A ladder of bounds on the lowest ¹Σ⁺, ³Σ⁺ and ³Π levels of LiHe₂H⁶⁺ (line with spacings R, 2R and R, R = 1.25 bohr)

Two electrons move in the continuum around fixed nuclei: Li, He(1), H and He(2) lie on a line in that order, with spacings R, 2R and R, where R = 1.25. In atomic units Ĥ = h₁ + h₂ + 1/r₁₂, with h = −∇²/2 − 3/r_Li − 2/r_He(1) − 1/r_H − 2/r_He(2). Energies omit the nuclear repulsion, 2/1.25 + 6/1.25 + 2/2.5 + 3/3.75 + 4/3.75 + 6/5 ≈ 10.267. The point group is C∞v, of whose rotations about the z axis only multiples of 45° are used to sort the states. In each of the sectors ¹Σ⁺ (totally symmetric), ³Σ⁺ and ³Π (transforming like x), the levels are E₀ ≤ E₁ ≤ …, with each multiplet counted once. Enclose E₀.

Bounds are rounded outwards (lower ones and ρ down, upper ones up). Percentage gaps come from the printed numbers.

The simplest bound unites the centres. With the hydrogen-like g_A = −∇²/2 − 8/r_A, h = (3/8)g_Li + (1/4)g_He(1) + (1/8)g_H + (1/4)g_He(2), so dropping the repulsion and filling each g's shells gives at least −64 for singlets (1s²) and −40 for triplets (1s 2s). The states of h below −1.74 are counted by the eigenvalues above 1 of its Birman–Schwinger kernel. Expanding that in 1540 Sturmians, with a bound on the rest, shows that eigenvalue number 19 is at most 0.983, so there are only 18: 8×σ + 4×π + δ. Gaussian orbitals |i⟩ approximate those, and 5×σ + 2×π more allow for correlation. Bounds on their residuals prove h ≥ Σ eᵢ|i⟩⟨i| − 1.74(1 − P), where P projects on all 27. These are the main ones used below, with their radius about the centre of charge, their mean inverse distance from each kind of centre (which shows where they sit) and their e:

orbital | √⟨r²⟩ | ⟨1/r_Li⟩ | ⟨1/r_He(1)⟩ | ⟨1/r_H⟩ | ⟨1/r_He(2)⟩ | e
1σ | 1.99 | 2.84 | 0.95 | 0.28 | 0.21 | −6.871
2σ | 1.28 | 1.09 | 2.08 | 0.39 | 0.26 | −4.928
3σ | 2.80 | 0.22 | 0.30 | 1.02 | 1.83 | −4.047
1π | 2.02 | 0.84 | 0.79 | 0.31 | 0.23 | −3.158
4σ | 2.0 | 0.38 | 0.57 | 0.92 | 0.75 | −3.048
5σ | 2.7 | 0.77 | 0.55 | 0.34 | 0.26 | −2.658
2π | 2.3 | 0.43 | 0.48 | 0.52 | 0.40 | −2.385
3π | 2.8 | 0.41 | 0.45 | 0.49 | 0.49 | −2.079
4π | 3.3 | 0.42 | 0.45 | 0.28 | 0.24 | −1.792

¹Σ⁺ has 13·14/2 (σ⊗σ) + 6·7/2 (π⊗π) + 1·2/2 (δ⊗δ) = 113 configurations. ³Σ⁺ has 13·12/2 (σ⊗σ) + 6·5/2 (π⊗π) = 93 configurations. ³Π has 13·6 (σ⊗π) + 6·1 (π⊗δ) = 84 configurations. Without repulsion a configuration has its bare energy, the sum of its e. A state with an electron outside P is only known to lie above −6.871 − 1.74 = −8.611, a ceiling on every bound from these orbitals. Bazley's projection restores part of the repulsion: by Cauchy–Schwarz, 1/r₁₂ is at least the operator that is (Q r₁₂ Q)⁻¹ on a set Q of configurations and 0 elsewhere, so that replacement lowers every level.

Alone in Q, a configuration is lifted by 1/⟨r₁₂⟩, which is less than its true ⟨1/r₁₂⟩, while the others stay at their bare energies. The lowest few are:

sector | configuration | bare | ⟨r₁₂⟩ | bare + 1/⟨r₁₂⟩ | ⟨1/r₁₂⟩
¹Σ⁺ | (1σ)² | −6.871 − 6.871 = −13.742 | 0.7850 | −12.47 | 1.76
¹Σ⁺ | 1σ 2σ | −6.871 − 4.928 = −11.799 | 1.209 | −10.97 | 1.16
¹Σ⁺ | 1σ 3σ | −6.871 − 4.047 = −10.918 | 4.609 | −10.70 | 0.225
¹Σ⁺ | 1σ 4σ | −6.871 − 3.048 = −9.919 | 3.249 | −9.61 | 0.402
³Σ⁺ | 1σ 2σ | −6.871 − 4.928 = −11.799 | 1.444 | −11.11 | 0.783
³Σ⁺ | 1σ 3σ | −6.871 − 4.047 = −10.918 | 4.609 | −10.70 | 0.224
³Σ⁺ | 1σ 4σ | −6.871 − 3.048 = −9.919 | 3.262 | −9.61 | 0.372
³Σ⁺ | 1σ 5σ | −6.871 − 2.658 = −9.529 | 2.000 | −9.03 | 0.611
³Π | 1σ 1π | −6.871 − 3.158 = −10.029 | 1.572 | −9.39 | 0.754
³Π | 1σ 2π | −6.871 − 2.385 = −9.256 | 3.075 | −8.93 | 0.415
³Π | 1σ 3π | −6.871 − 2.079 = −8.950 | 3.478 | −8.66 | 0.400
³Π | 1σ 4π | −6.871 − 1.792 = −8.663 | 3.013 | −8.33 | 0.414

With Q made of all configurations of the lowest orbitals (27 s in all), each sector's first two levels are bounded as follows:

orbitals | size of Q in ¹Σ⁺ | E₀ ≥ | E₁ ≥ | size of Q in ³Σ⁺ | E₀ ≥ | E₁ ≥ | size of Q in ³Π | E₀ ≥ | E₁ ≥
1 | 1 | −12.469 | −11.799 | 0 | −11.799 | −10.918 | 0 | −10.029 | −9.256
2 | 3 | −12.431 | −10.918 | 1 | −11.107 | −10.918 | 0 | −10.029 | −9.256
3 | 6 | −12.431 | −10.889 | 3 | −11.107 | −10.700 | 0 | −10.029 | −9.256
5 | 7 | −12.425 | −10.889 | 3 | −11.107 | −10.700 | 3 | −9.393 | −9.256
7 | 16 | −12.401 | −10.874 | 10 | −11.094 | −10.696 | 5 | −9.388 | −9.256
11 | 31 | −12.390 | −10.847 | 22 | −11.081 | −10.696 | 14 | −9.382 | −8.950
18 | 47 | −12.387 | −10.842 | 34 | −11.079 | −10.696 | 36 | −9.368 | −8.916
22 | 71 | −12.332 | −10.827 | 55 | −11.065 | −10.696 | 55 | −9.356 | −8.912
27 | 113 | −12.288 | −10.766 | 93 | −11.048 | −10.695 | 84 | −9.342 | −8.910

For a normalized ψ of K symmetrized correlated Gaussians, λ = ⟨Ĥ⟩ is an upper bound and r = (Ĥ − λ)ψ is the residual. If λ < ρ ≤ E₁, then (Ĥ − E₀)(Ĥ − ρ) ≥ 0, which gives Temple's E₀ ≥ λ − ‖r‖²/(ρ − λ). Even with half its kinetic energy, h is certified to stay above −14.1. So with T the electrons' kinetic energy and any s > 0, Ĥ + c ≥ (T + s)/2 for c = 28.2 + s/2. Dividing the product by Ĥ + c discounts the residual's short wavelengths, and gives the weighted bound E₀ ≥ λ − μ(ρ + c)/(ρ − λ) for a certified μ ≥ 2⟨r|(T + s)⁻¹|r⟩. Both norms are rounded up far enough to cover the rounding of λ.

¹Σ⁺ has ρ = −10.766, s = 5 and c = 30.7:

K | λ | ‖r‖² | μ | Temple's bound | weighted bound | seconds
4 | −12.011 | 26.3 | 0.258 | −33.2 | −16.142 | 0.1
8 | −12.122 | 18.1 | 0.106 | −25.5 | −13.681 | 0.2
16 | −12.161 | 9.23 | 0.0191 | −18.78 | −12.434 | 0.6
32 | −12.1691 | 4.90 | 0.00274 | −15.67 | −12.2081 | 1.3
64 | −12.17021 | 1.69 | 0.000274 | −13.38 | −12.17410 | 3.3
128 | −12.170313 | 0.728 | 1.84×10⁻⁵ | −12.689 | −12.170575 | 10
256 | −12.1703196 | 0.313 | 2.45×10⁻⁶ | −12.394 | −12.1703544 | 36

In the last row ρ − λ = 1.4043196, so the weighted bound subtracts 2.45×10⁻⁶·19.934/1.4043196 ≤ 0.0000348.

³Σ⁺ has ρ = −10.695, s = 5 and c = 30.7:

K | λ | ‖r‖² | μ | Temple's bound | weighted bound | seconds
4 | −10.903 | 22.4 | 0.201 | −118.6 | −30.235 | 0.08
8 | −10.989 | 15.0 | 0.0674 | −62.1 | −15.576 | 0.2
16 | −11.019 | 7.94 | 0.0159 | −35.6 | −12.001 | 0.5
32 | −11.026 | 4.77 | 0.00366 | −25.5 | −11.248 | 1.1
64 | −11.0284 | 2.22 | 0.000599 | −17.69 | −11.0644 | 2.9
128 | −11.02865 | 0.932 | 6.15×10⁻⁵ | −13.83 | −11.03234 | 9.1
256 | −11.028679 | 0.331 | 6.12×10⁻⁶ | −12.021 | −11.029046 | 33

In the last row ρ − λ = 0.333679, so the weighted bound subtracts 6.12×10⁻⁶·20.005/0.333679 ≤ 0.000367.

³Π has ρ = −8.91, s = 10 and c = 33.2 (its Gaussians also reach ³Φ, which Bazley's bound puts above −8.611):

K | λ | ‖r‖² | μ | Temple's bound | weighted bound | seconds
4 | −9.210 | 15.9 | 0.114 | −62.3 | −18.441 | 0.1
8 | −9.285 | 10.8 | 0.0455 | −38.1 | −12.233 | 0.3
16 | −9.314 | 6.86 | 0.0146 | −26.3 | −10.192 | 0.9
32 | −9.321 | 3.43 | 0.00339 | −17.67 | −9.522 | 1.9
64 | −9.3232 | 2.00 | 0.000625 | −14.17 | −9.3600 | 5.1
128 | −9.32351 | 0.836 | 0.000135 | −11.35 | −9.33145 | 17
256 | −9.32355 | 0.429 | 3.34×10⁻⁵ | −10.37 | −9.32552 | 64

In the last row ρ − λ = 0.41355, so the weighted bound subtracts 3.34×10⁻⁵·24.29/0.41355 ≤ 0.00197.

Here are the lower bounds together. In brackets is each one's gap to the best upper bound, relative to the ionization energy (the ion's ground energy, from a separate trial function, less this level's upper bound: −6.867 + 12.170 = 5.303 for ¹Σ⁺, −6.867 + 11.028 = 4.161 for ³Σ⁺, −6.867 + 9.323 = 2.456 for ³Π).

method | ¹Σ⁺ | ³Σ⁺ | ³Π
united centres | −64 (977%) | −40 (696%) | −40 (1249%)
bare | −13.742 (30%) | −11.799 (19%) | −10.029 (29%)
Bazley, one configuration | −12.469 (5.6%) | −11.107 (1.9%) | −9.394 (2.9%)
Bazley, 27 orbitals | −12.288 (2.2%) | −11.048 (0.46%) | −9.342 (0.75%)
Temple | −12.394 (4.2%) | −12.021 (24%) | −10.37 (43%)
weighted | −12.1703544 (0.00066%) | −11.029046 (0.0088%) | −9.32552 (0.080%)
E₀ ∈ | [−12.1703544, −12.1703196] | [−11.029046, −11.028679] | [−9.32552, −9.32355]

³Σ⁺ − ¹Σ⁺ is in [1.1412736, 1.1416754], and the first row whose bound on ³Σ⁺ proves that order is "bare". ³Π − ¹Σ⁺ is in [2.8447996, 2.8468044], and the first row whose bound on ³Π proves that order is "bare". Adding at least 10.266 for the centres puts ¹Σ⁺ above −1.905, at least 5.317 above separated ground-state Li⁺ + He²⁺ + He²⁺ + H⁺ (at most −(3 − 5/16)² ≤ −7.222, by a screened 1s² trial function). Adding at least 10.266 for the centres puts ³Σ⁺ above −0.764, at least 5.736 above separated ground-state Li²⁺ + He⁺ + He²⁺ + H⁺ (−9/2 − 2 = −6.5). The lowest triplet is ³Σ⁺, as the same methods give ³Π ≥ −9.32552 and at least −8.611 in every other sector. The last trial functions have these means, which are not bounds (Σ runs over the electrons, and equivalent centres are averaged):

state | kinetic energy | r₁₂ | 1/r₁₂ | Σ1/r_Li | Σ1/r_He(1) | Σ1/r_H | Σ1/r_He(2)
¹Σ⁺ | 6.803 | 0.985 | 1.370 | 4.848 | 2.184 | 0.582 | 0.425
³Σ⁺ | 7.348 | 1.53 | 0.741 | 3.855 | 2.964 | 0.677 | 0.473
³Π | 5.435 | 1.86 | 0.641 | 3.503 | 1.688 | 0.617 | 0.449